A trapped particle with a non-parabolic dispersion

(a) A particle in four dimensions has the energy K + r², with ħ = 1 and K = 4√(1 + p²), where p is the size of its momentum. Enclose its lowest level with angular momentum ℓ = 1, written E₀.
(b) As in (a), with K = 9√(1 + p²).

Bounds are rounded outwards (lower ones down, upper ones up). Gaps and percentages come from the rounded numbers as printed.

(a) In momentum space the trap acts as the kinetic energy and K as the potential. Renaming p as r gives H = −∇² + V. Here V = 4√(1 + r²). Writing ψ = rYf(r), with Y a spherical harmonic, makes f a radial function in 6 dimensions, with ∇²f = f″ + 5f′/r and weight r⁵. Put y = 1/√(1 + r²) ∈ (0, 1], so that y′ = −ry³, r² = 1/y² − 1 and V = 4/y.

For real W(r), integrating ‖f′ + Wf‖² by parts gives H = A†A + U, with A = d/dr + W and U = V + div W − W², where div W = W′ + 5W/r. As A†A ≥ 0, E₀ ≥ inf U, and a number lies under U if the difference can be written with no negative term.

With W = ary, U = 4/y − a² + 5ay + a²y² + ay³, and inf U is largest near a = 1.89. For W = 2ry,
  div W = 10y + 2y³ and W² = 4 − 4y²
  U = 4/y − 4 + 10y + 4y² + 2y³
  y(U − 51/5) = 4 − 71y/5 + 10y² + 4y³ + 2y⁴ = 2(y² + y − 3/4)² + 11(y − 28/55)² + 53/2200 ≥ 0
so E₀ ≥ 51/5 = 10.2.

With W = r(ay + by²), U = 4/y − a² + (5a − 2ab)y + (a² − b² + 4b)y² + (2ab + a)y³ + (b² + 2b)y⁴, and inf U is largest near a = 2.78 and b = −1.69. For W = r(8y/3 − 3y²/2),
  div W = 40y/3 − 6y² + 8y³/3 − 3y⁴ and W² = 64/9 − 8y − 175y²/36 + 8y³ − 9y⁴/4
  U = 4/y − 64/9 + 64y/3 − 41y²/36 − 16y³/3 − 3y⁴/4
  y(U − 211/20) = 4 − 3179y/180 + 64y²/3 − 41y³/36 − 16y⁴/3 − 3y⁵/4 = (y − 1/2)²[(1 − y)(1997/144 + 41y/6 + 3y²/4) + 209/144] + (1/2)(y − 7/12)² + y/2880 ≥ 0
so E₀ ≥ 211/20 = 10.55.

Upper bound. The mean energy of any trial state is at least E₀. Take f = φ = y⁵, so that f′/φ = −5ry². Averaging over the normalized φ², ⟨yⁿ⁺²⟩/⟨yⁿ⟩ = (n + 4)/(n + 10) and ⟨y⟩ = 64/105 (a ratio of beta functions), so ⟨1/y⟩ = 64/35, ⟨y²⟩ = 2/5 and ⟨y⁴⟩ = 1/5. Then
  kinetic = ⟨25y² − 25y⁴⟩ = 10 − 5 = 5
  potential = ⟨4/y⟩ = 256/35
and E₀ ≤ 5 + 256/35 = 431/35 < 12.32.

So 10.55 ≤ E₀ ≤ 12.32, a gap of 26% of the height above the bottom of the well (6.82). Numerically (uncertified) E₀ ≈ 10.816. On the same scale the lower bounds 10.20 and 10.55 miss it by 9.0% and 3.9%, and the upper by 22%.

(b) Here V = 9√(1 + r²). Put y = 1/√(1 + r²) ∈ (0, 1], so that y′ = −ry³, r² = 1/y² − 1 and V = 9/y.

With W = ary, U = 9/y − a² + 5ay + a²y² + ay³, and inf U is largest near a = 2.61. For W = 5ry/2,
  div W = 25y/2 + 5y³/2 and W² = 25/4 − 25y²/4
  U = 9/y − 25/4 + 25y/2 + 25y²/4 + 5y³/2
  y(U − 19) = 9 − 101y/4 + 25y²/2 + 25y³/4 + 5y⁴/2 = (5/2)(y² + 5y/4 − 6/5)² + (467/32)(y − 284/467)² + 13/4670 ≥ 0
so E₀ ≥ 19.

With W = r(ay + by²), U = 9/y − a² + (5a − 2ab)y + (a² − b² + 4b)y² + (2ab + a)y³ + (b² + 2b)y⁴, and inf U is largest near a = 4.03 and b = −2.27. For W = r(17y/4 − 5y²/2),
  div W = 85y/4 − 10y² + 17y³/4 − 5y⁴ and W² = 289/16 − 85y/4 − 189y²/16 + 85y³/4 − 25y⁴/4
  U = 9/y − 289/16 + 85y/2 + 29y²/16 − 17y³ + 5y⁴/4
  y(U − 39/2) = 9 − 601y/16 + 85y²/2 + 29y³/16 − 17y⁴ + 5y⁵/4 = (1 − y)[(y − 11/20)²[y(115/8 − 5y/4) + 9001/320] + 2(y − 197/400)² + 3923/640000] ≥ 0
so E₀ ≥ 39/2 = 19.5.

Upper bound. Take f = φ = y⁶, so that f′/φ = −6ry². Averaging over the normalized φ², ⟨yⁿ⁺²⟩/⟨yⁿ⟩ = (n + 6)/(n + 12) and ⟨y⟩ = 160/231 (a ratio of beta functions), so ⟨1/y⟩ = 32/21, ⟨y²⟩ = 1/2 and ⟨y⁴⟩ = 2/7. Then
  kinetic = ⟨36y² − 36y⁴⟩ = 18 − 72/7 = 54/7
  potential = ⟨9/y⟩ = 96/7
and E₀ ≤ 54/7 + 96/7 = 150/7 < 21.43.

So 19.50 ≤ E₀ ≤ 21.43, a gap of 18% of the height above the bottom of the well (10.8). Numerically (uncertified) E₀ ≈ 19.802. On the same scale the lower bounds 19.00 and 19.50 miss it by 7.4% and 2.8%, and the upper by 15%.